Density-matrix bounds for OCHNO as the C–O1 bond stretches, (8e, 7o)

The model geometry is C1, with these bond lengths in Å: C–O1 1.20; C–N 1.30; N–O2 1.20; C–H 1.14. Angles: O1–C–N 137°, O2–N–C 142°, H–C–N 98°. Dihedrals: O1–C–N–O2 130°, H–C–N–O2 −72°. From there C–O1 is set to r = 1.2, 1.4, 1.7, 2, 2.4 and 3 Å, the pieces moving rigidly. At each point H is the Coulomb Hamiltonian of 8 electrons in the 7 natural orbitals of a singlet CASSCF/def2-SVP solution, with 11 inner orbitals kept full. This finite model is defined by its integrals in double precision, and its lower bounds say nothing about the continuum.

Orbitals at 1.2 Å (main atomic weights):
1: mixed; N 2p 31%, N 2s 28%, O2 2p 16%
2: σ(C–O1); O1 2p 63%, C 2p 23%
3: π(C–O1); O1 2p 68%, C 2p 27%
4: π(N–O2); O2 2p 58%, N 2p 41%
5: π*(N–O2); N 2p 52%, O2 2p 42%
6: π*(C–O1); C 2p 54%, O1 2p 29%
7: σ*(C–O1); C 2s 27%, C 2p 24%, O1 2p 23%, non-valence 11%

E(r) is H's lowest singlet eigenvalue, in millihartree (mEh) from −242.258 hartree. The correlation energy will mean its depth below the restricted Hartree–Fock solution of H that is reached from Φ, the closed-shell determinant of these orbitals with most weight in that state. How do the lower bounds hold up along this path, and do MP2 or coupled cluster fall below them?

Energy bounds are rounded outwards (lower ones down, upper ones up), and MP2, CCSD and CCSD(T) energies towards E. The bounds' gaps, and the percentages that follow, come from the printed numbers.

⟨H⟩ is linear in the one- and two-electron density matrices (the moments), so its minimum under conditions that every state obeys is a lower bound, here certified in interval arithmetic. The minimizing moments are called the optimum. With annihilators a, occupations n = a†a and their total N, ⟨B†B⟩ ≥ 0 for any linear combination B of monomials aa (D), a†a† (Q) or a†a (G). For aaa (T1) or a†aa (T2), the three-electron terms cancel in ⟨B†B + BB†⟩ ≥ 0. The moments are spin-invariant, and obey the sum rules ⟨X(N − 8)⟩ = ⟨XS_z⟩ = 0 for X = 1 or a†a.

Full CI gives the trial state Ψ, which is numerically exact, so the gaps below are the lower bounds' own slack.
r | natural occupations | weight of Φ | correlation energy | E ≤
1.2 Å | 1.99 1.98 1.95 1.89 0.12 0.05 0.02 | 0.90 | 122 | −122.516
1.4 Å | 1.99 1.96 1.91 1.88 0.13 0.09 0.04 | 0.88 | 146 | −85.980
1.7 Å | 1.98 1.91 1.88 1.82 0.20 0.12 0.09 | 0.81 | 164 | 7.71
2 Å | 1.93 1.91 1.79 1.48 0.54 0.22 0.13 | 0.61 | 148 | 73.43
2.4 Å | 1.97 1.86 1.48 1.07 0.94 0.52 0.15 | 0.35 | 149 | 104.81
3 Å | 1.98 1.85 1.15 1.01 0.99 0.85 0.15 | 0.18 | 162 | 112.11

Lower bounds, with each gap as a share of the correlation energy:
r | DQ | DQG | DQG+T1 | DQG+T1+T2
1.2 Å | −362 (196%) | −127.43 (4.0%) | −124.55 (1.7%) | −122.684 (0.14%)
1.4 Å | −744 (451%) | −99.05 (9.0%) | −91.26 (3.6%) | −86.726 (0.51%)
1.7 Å | −1012 (622%) | −18.5 (16%) | −4.83 (7.6%) | 4.89 (1.7%)
2 Å | −1089 (785%) | 35.4 (26%) | 54.13 (13%) | 67.19 (4.2%)
2.4 Å | −1076 (792%) | 70.6 (23%) | 90.56 (9.6%) | 98.01 (4.6%)
3 Å | −1091 (743%) | 86.4 (16%) | 103.58 (5.3%) | 107.70 (2.7%)
mean seconds | 0.4 | 0.6 | 1.2 | 10

Next is the DQG optimum, uncertified. An eigenvalue is the least value of a condition's mean square over B with coefficients of norm 1 (– if above −10⁻⁵). At 2 Å, 2.4 Å and 3 Å another singlet is so close that the optimum may resemble a mixture of states.
r | DQG gap | largest difference from Ψ's occupations | T1 eigenvalue | T2 eigenvalue | gap closed by T1
1.2 Å | 4.914 | 0.0048 | −0.0045 | −0.0061 | 59%
1.4 Å | 13.07 | 0.027 | −0.011 | −0.017 | 60%
1.7 Å | 26.21 | 0.059 | −0.027 | −0.039 | 52%
2 Å | 38.03 | 0.049 | −0.051 | −0.069 | 49%
2.4 Å | 34.21 | 0.097 | −0.069 | −0.11 | 58%
3 Å | 25.71 | 0.099 | −0.082 | −0.12 | 67%

At 1.2 Å, Ψ has the leading weights |2222000⟩ 0.905, |2220200⟩ 0.054, |2202020⟩ 0.018 (digits are occupations of that point's natural orbitals, in order). The DQG optimum violates T2, for example on orbitals 3 [π(C–O1)], 5 [π*(N–O2)] and 6 [π*(C–O1)]. For B = a†₅↓a₆↑a₃↑ (braces are anticommutators), {B†, B} = n₃↑(1−n₅↓)n₆↑ + (1−n₃↑)n₅↓(1−n₆↑) = n₅↓ − n₃↑n₅↓ + n₃↑n₆↑ − n₅↓n₆↑ has the mean 0.0010 in Ψ, but −0.0019 in that optimum. Alone, this inequality gives E ≥ −127.39, closing 0.8% of the gap.

That optimum also violates T1, for example on orbitals 2 [σ(C–O1)], 5 [π*(N–O2)] and 7 [σ*(C–O1)]. For B = a₇↑a₅↑a₂↑, {B†, B} = n₂↑n₅↑n₇↑ + (1−n₂↑)(1−n₅↑)(1−n₇↑) = 1 − n₂↑ − n₅↑ − n₇↑ + n₂↑n₅↑ + n₂↑n₇↑ + n₅↑n₇↑ has the mean 0.0006 in Ψ, but −0.0010 in that optimum. Alone, this inequality gains next to nothing.

At 2 Å, where the DQG gap is largest in mEh, Ψ has the leading weights |2222000⟩ 0.610, |2220200⟩ 0.181, |2202020⟩ 0.045. The DQG optimum violates T2, for example on orbitals 4 [mixed], 5 [π*(C–O1, N–O2)] and 7 [π*(C–N, N–O2)]. Take B₁ = a†₇↓a₇↑a₅↑ and B₂ = a†₇↓a₇↑a₄↑.
rounded mean of | Ψ | DQG
{B₁†, B₁} = n₅↑n₇↑(1−n₇↓) + (1−n₅↑)(1−n₇↑)n₇↓ = n₇↓ + n₅↑n₇↑ − n₅↑n₇↓ − n₇↑n₇↓ | 0.015 | 0.014
{B₂†, B₂} = n₄↑n₇↑(1−n₇↓) + (1−n₄↑)(1−n₇↑)n₇↓ | 0.015 | 0.005
{B₁†, B₂} = [n₇↑(1−n₇↓) − (1−n₇↑)n₇↓]a†₅↑a₄↑ = (n₇↑ − n₇↓)a†₅↑a₄↑ | −0.005 | −0.019
In the last column the cross term's size exceeds the Cauchy–Schwarz limit √(0.014×0.005) = 0.008. For B = B₁ + B₂, ⟨B†B + BB†⟩ = 0.014 + 0.005 − 2×0.019 = −0.019, against 0.020 in Ψ. Alone, this 2×2 block gives E ≥ 35.6, closing 0.5% of the gap.

That optimum also violates T1, for example on orbitals 2 [π(C–N)], 3 [σ(C–O1)], 4 [mixed] and 6 [σ*(C–O1)]. Take B₁ = a₆↑a₃↑a₂↓ and B₂ = a₆↓a₄↑a₃↑.
rounded mean of | Ψ | DQG
{B₁†, B₁} = n₂↓n₃↑n₆↑ + (1−n₂↓)(1−n₃↑)(1−n₆↑) = 1 − n₂↓ − n₃↑ − n₆↑ + n₂↓n₃↑ + n₂↓n₆↑ + n₃↑n₆↑ | 0.013 | 0.014
{B₂†, B₂} = n₃↑n₄↑n₆↓ + (1−n₃↑)(1−n₄↑)(1−n₆↓) | 0.012 | 0.001
{B₁†, B₂} = −[n₃↑ + (1−n₃↑)]a†₂↓a†₆↑a₆↓a₄↑ = −a†₂↓a†₆↑a₆↓a₄↑ | −0.001 | −0.012
In the last column the cross term's size exceeds the Cauchy–Schwarz limit √(0.014×0.001) = 0.004. For B = B₁ + B₂, ⟨B†B + BB†⟩ = 0.014 + 0.001 − 2×0.012 = −0.009, against 0.023 in Ψ. Alone, this 2×2 block gains next to nothing.

At 3 Å, Ψ has the leading weights |2211110⟩ 0.187, |2222000⟩ 0.175, |2220200⟩ 0.170. The DQG optimum violates T2, for example on orbitals 2 [mixed], 4 [π*(N–O2)], 5 [nonbonding] and 7 [π*(C–N, N–O2)]. Take B₁ = a†₅↓a₇↑a₂↓ and B₂ = a†₄↑a₇↑a₂↑.
rounded mean of | Ψ | DQG
{B₁†, B₁} = n₂↓(1−n₅↓)n₇↑ + (1−n₂↓)n₅↓(1−n₇↑) = n₅↓ − n₂↓n₅↓ + n₂↓n₇↑ − n₅↓n₇↑ | 0.007 | 0.015
{B₂†, B₂} = n₂↑(1−n₄↑)n₇↑ + (1−n₂↑)n₄↑(1−n₇↑) | 0.009 | −0.003
{B₁†, B₂} = −[n₇↑ + (1−n₇↑)]a†₂↓a†₄↑a₅↓a₂↑ = −a†₂↓a†₄↑a₅↓a₂↑ | 0.002 | 0.033
The last column's −0.003 for B₂ is already impossible, and the cross term makes it worse. For B = B₁ − B₂, ⟨B†B + BB†⟩ = 0.015 − 0.003 − 2×0.033 = −0.054, against 0.012 in Ψ. Alone, this 2×2 block, the better of two tried, gives E ≥ 87.1, closing 2.7% of the gap.

MP2, CCSD (iterated from the CISD amplitudes) and CCSD(T) are floating-point values for the same H, on the restricted Hartree–Fock solution that Φ relaxes to. A – means that the method was not run, the reference being too poor, or did not converge.
r | HOMO–LUMO gap (hartree) | MP2 | CCSD | CCSD(T)
1.2 Å | 0.64 | −87.3 | −121.95 | −122.25
1.4 Å | 0.53 | −46.5 | −83.5 | −85.07
1.7 Å | 0.47 | 81.1 | 16.7 | 9.70
2 Å | 0.48 | 169.8 | 91.3 | 81.1
2.4 Å | 0.46 | 208.1 | 128.6 | 117.1
3 Å | 0.45 | 227.4 | – | –
All the values shown lie above the upper bounds, and so above E.

One point's lower bound and another's upper bound enclose E(3 Å) − E(1.2 Å), which the trial energies put at 234.626.
conditions | at least | at most | width over that
DQG | 86.4 − (−122.516) = 208.916 | 112.11 − (−127.43) = 239.54 | 13%
DQG+T1 | 103.58 − (−122.516) = 226.096 | 112.11 − (−124.55) = 236.66 | 4.5%
DQG+T1+T2 | 107.70 − (−122.516) = 230.216 | 112.11 − (−122.684) = 234.794 | 2.0%
DQG proves that 1.2 Å is the lowest of these points in this orbital space, whereas DQ cannot rule out 1.4 Å, 1.7 Å, 2 Å, 2.4 Å or 3 Å.